Young-diagram inequalities for the SU(3) polyacene strip

For each n ∈ ℤ, the sites aₙ, bₙ, cₙ and dₙ have three states (colours), P swaps two sites, and

H = Σₙ [4 [P(aₙ, cₙ) + P(bₙ, dₙ) + P(cₙ, aₙ₊₁) + P(dₙ, bₙ₊₁)] + P(aₙ, bₙ)].

Bound the ground-state energy per cell, e, in exact rationals.

Bounds and percentage ranges are rounded outwards (lower ends down, upper ends up), but values after ≈ are rounded to the nearest. The gap and percentages come from the printed bounds.

Averaged over n, let x = ⟨P(aₙ, cₙ) + P(bₙ, dₙ) + P(cₙ, aₙ₊₁) + P(dₙ, bₙ₊₁)⟩/4 and y = ⟨P(aₙ, bₙ)⟩, so that e = 16x + y. A block here is two groups of sites, with one coupling inside each and one between them. The sum P(A) of all swaps in a group equals Σ(column − row) over the boxes of its Young diagram, which has at most three rows and is written by row lengths. The swaps across are P(A; B) = P(A ∪ B) − P(A) − P(B), and α⊗β → γ gives the diagrams of A, B and A ∪ B. A block's lowest level, averaged over its images under the lattice's symmetries, is a linear inequality on the means, and a linear program combines these.

Single bonds give x ≥ −1 and y ≥ −1, so e ≥ −16 − 1 = −17. Such blocks of three gain nothing in x and y alone.

Blocks of four sites:
- P(c₁, b₂, c₂; a₂) is least for [21]⊗[1] → [211], at −2 − 0 = −2, so 2x + y ≥ −2 (the last optimum had −3).
Then e = 14x + (2x + y) ≥ −14 − 2 = −16. An optimal point is x = −1, y = 0. Such blocks of five or six gain nothing in x and y alone.

Bring in the uncoupled p = ⟨P(aₙ, aₙ₊₁) + P(bₙ, bₙ₊₁)⟩/2, which must cancel in the end:
- P(a₁, c₁, b₂, c₂; a₂) is least for [22]⊗[1] → [221], at −2 − 0 = −2, tied with [31]⊗[1] → [311], so 2x + y + p ≥ −2.
- P(a₁, c₁, c₂; a₂) is least for [21]⊗[1] → [211], at −2 − 0 = −2, so 2x + p ≥ −2.
- 2P(a₁, a₂; c₁) − P(a₁, a₂) is least for [11]⊗[1] → [111], at 2(−3 + 1) − (−1) = −3, tied with [2]⊗[1] → [21], so 4x − p ≥ −3.
Then e = (2x + y + p) + (5/3)(2x + p) + (8/3)(4x − p) ≥ −2 − 10/3 − 8 = −40/3 ≈ −13.3333. An optimal point is x = −5/6, y = 0, p = −1/3.

Bring in the uncoupled q = ⟨P(cₙ, cₙ₊₁) + P(dₙ, dₙ₊₁)⟩/2, which must cancel in the end:
- P(a₁, c₂; c₁, a₂) is least for [11]⊗[2] → [211], at −2 + 1 − 1 = −2, tied with [2]⊗[11] → [211] and [2]⊗[2] → [22], so 2x + p + q ≥ −2.
- 2P(c₁, c₂; a₂) − P(c₁, c₂) is least for [11]⊗[1] → [111], at 2(−3 + 1) − (−1) = −3, tied with [2]⊗[1] → [21], so 4x − q ≥ −3.
Then e = (2x + y + p) + 2(4x − p) + (2x + p + q) + (4x − q) ≥ −2 − 6 − 2 − 3 = −13. An optimal point is x = −4/5, y = −1/5, p = −1/5, q = −1/5.

All two-group blocks of up to six among seven consecutive sites (ordered a₁, b₁, c₁, d₁, a₂, …), with 10 unknowns, stay at −13. The uncoupled p and q were picked with hindsight, by trying subsets of the means in this program's certificate.

From above, take products of antisymmetrized blocks. A swap is −1 inside one, and between blocks its mean is the chance of equal colours. Periods of 1, 2 and 3 cells were searched.
- Single sites, repeated every cell: give colour 1 to a₁, d₁ and colour 2 to b₁, c₁. Then x = 0 and y = 0, so e ≤ 0.
- Pairs, repeated every two cells: antisymmetrize a₁c₁ in colours {1, 2}, b₁d₁ in colours {1, 3}, a₂c₂ in colours {1, 3} and b₂d₂ in colours {1, 2}. Then x = (−4×1 + 4×1/4)/8 = −3/8 and y = 1/4, so e ≤ −23/4 = −5.75.
- Up to three sites, repeated every three cells: antisymmetrize a₁c₁a₂ in a singlet, b₁d₁b₂ in a singlet, c₂a₃c₃ in a singlet and d₂b₃d₃ in a singlet. Then x = (−8×1 + 4×1/3)/12 = −5/9 and y = 1/3, so e ≤ −77/9 ≈ −8.5556.

Numerically, weighted clusters of 9 sites certify e ≥ −12.352 (0.3 s for the best cluster tried), and a matrix-product state of bond dimension 32 certifies e ≤ −10.749 (3 s). The gap between the rational bounds −13 and −77/9 is 4.44, about 27% of the best upper bound's depth below the infinite-temperature energy of 17/3. By the numerical bounds, the rational lower bound's own error is 14 to 51% of that gap.

The matrix-product state has x = −0.683, y = 0.175, p = 0.070 and q = 0.063 (uncertified).

With coupling J on the y bonds, e = 16x + Jy. Leaving out the uncoupled pairs, the inequalities above give:

J | optimal x, y | e ≥
0 to 8 | −1, 0 | −16
8 to 16 | −1/2, −1 | −8 − J